Exact dimer ground states of a spin-1 chain with two dimers per cell

Each cell n ∈ ℤ has spins aₙ, bₙ, cₙ and dₙ of length 1 (ħ = 1), in that order. With Tₙ = aₙ + bₙ and Uₙ = cₙ + dₙ,

H = D + λV, D = Σₙ [0.5 Tₙ² + 0.5 Uₙ²], V = Σₙ [dₙ·Tₙ₊₁ + cₙ·Tₙ − dₙ·Uₙ₊₁].

Singlets on these dimers have energy 0. Bracket the range −λ₋ ≤ λ ≤ λ₊ in which no state is lower.

Bounds are rounded outwards (lower ones down, upper ones up), but values after ≈ are rounded to the nearest. Percentages come from the printed bounds.

If C is a spin, or a sum of spins, outside a dimer of total spin T, and has length at most ℓ, then −r T²/2 ≤ C·T ≤ ℓ T²/2, with r = 1 for ℓ = ½ and ℓ + 1 otherwise, the triplet being the worst case. H ≥ 0 as long as each dimer's term in D pays for its terms in λV.

For λ > 0, the terms of V, grouped by dimer, obey (dₙ₋₁ + cₙ)·Tₙ ≥ −3 Tₙ²/2 and −dₙ₋₁·Uₙ ≥ −Uₙ²/2, so λ₊ ≥ 1/3. H is also the sum of the translates of

0.5 T₂² + 0.125 U₁² + 0.375 U₂² + λ[d₁·T₂ + c₂·T₂ − d₁·U₂],

which on c₁…d₂ first turns negative at |λ| = 0.5060 for total spin 0, 0.4974 for 1, 0.6170 for 2 and 0.7677 for 3 (and no sooner for any other), so λ₊ ≥ 0.497.

Any state with ⟨λV⟩ < 0 wins once |λ| > ⟨D⟩/|⟨V⟩|. Trial states that gained little or nothing are left out. As a product state that repeats every two cells, couple d₁ + c₂ (spin 2) with a₂ to total spin 1, pointing up, so that, for example, ⟨d₁·a₂⟩ = −3/2, ⟨dᶻ₁⟩ = 3/4 and ⟨aᶻ₂⟩ = −1/2; likewise d₂ + c₃ with b₃, pointing down; point a₁ up and b₂ down. Per cell this has ⟨D⟩ = 63/16 and ⟨V⟩ = −79/16, so λ₊ ≤ 63/79 ≈ 0.7975. The best state of a finite run, with singlets elsewhere, gives λ₊ ≤ 0.6396 on c₁…d₂ (total spin 1) and 0.6371 on c₁…b₃ (0). Matrix-product states of bond dimension χ give λ₊ ≤ 1.6202/3.1236 ≤ 0.5187 (χ = 8), 1.5516/3.0152 ≤ 0.5146 (χ = 16) and 1.5511/3.0184 ≤ 0.5139 (χ = 32). The shares printed above for c₁…d₂ are rounded, so its optimized bound below is higher. Sharing each term among its copies in a cluster, equally or optimally, gives these lower bounds on λ₊:

best cluster tried of each length | equal shares | optimized | short of 0.5139 by | time
d₁…d₂ | 0.430 | 0.430 | 16% | 0.02 s
c₁…d₂ | 0.488 | 0.498 | 3.1% | 0.05 s
d₁…b₃ | 0.374 | 0.499 | 2.9% | 0.3 s
d₁…c₃ | 0.435 | 0.501 | 2.5% | 3 s

So 0.501 ≤ λ₊ ≤ 0.5139. The lower bound comes from the row d₁…c₃, and the upper from the state with χ = 32, by separate certificates that are not printed.

For λ < 0, the terms of −V, grouped by dimer, obey −(dₙ₋₁ + cₙ)·Tₙ ≥ −2 Tₙ²/2 and dₙ₋₁·Uₙ ≥ −2 Uₙ²/2, so λ₋ ≥ 1/2. H is also the sum of the translates of

0.5 T₂² + 0.125 U₁² + 0.375 U₂² + λ[d₁·T₂ + c₂·T₂ − d₁·U₂],

which on c₁…d₂ first turns negative at |λ| = 0.7802 for total spin 0, 0.5501 for 1, 0.7244 for 2 and 0.8815 for 3 (and no sooner for any other), so λ₋ ≥ 0.55.

As a product state that repeats every cell, couple a₁ with b₁ to a singlet, so that ⟨a₁·b₁⟩ = −2; likewise d₁ with c₂. Per cell this has ⟨D⟩ = 2 and ⟨V⟩ = 2, so λ₋ ≤ 1. Finite runs give λ₋ ≤ 0.7964 on c₁…d₂ (total spin 1). Matrix-product states give λ₋ ≤ 1.4893/1.9917 ≤ 0.7478 (χ = 4), 1.3938/1.9331 ≤ 0.7211 (χ = 8), 1.3760/1.9228 ≤ 0.7157 (χ = 16) and 1.3745/1.9251 ≤ 0.714 (χ = 32). Optimally weighted clusters of up to 8 spins add nothing visible to 0.55. So 0.55 ≤ λ₋ ≤ 0.714. The upper bound comes from the state with χ = 32, by a separate certificate that is not printed.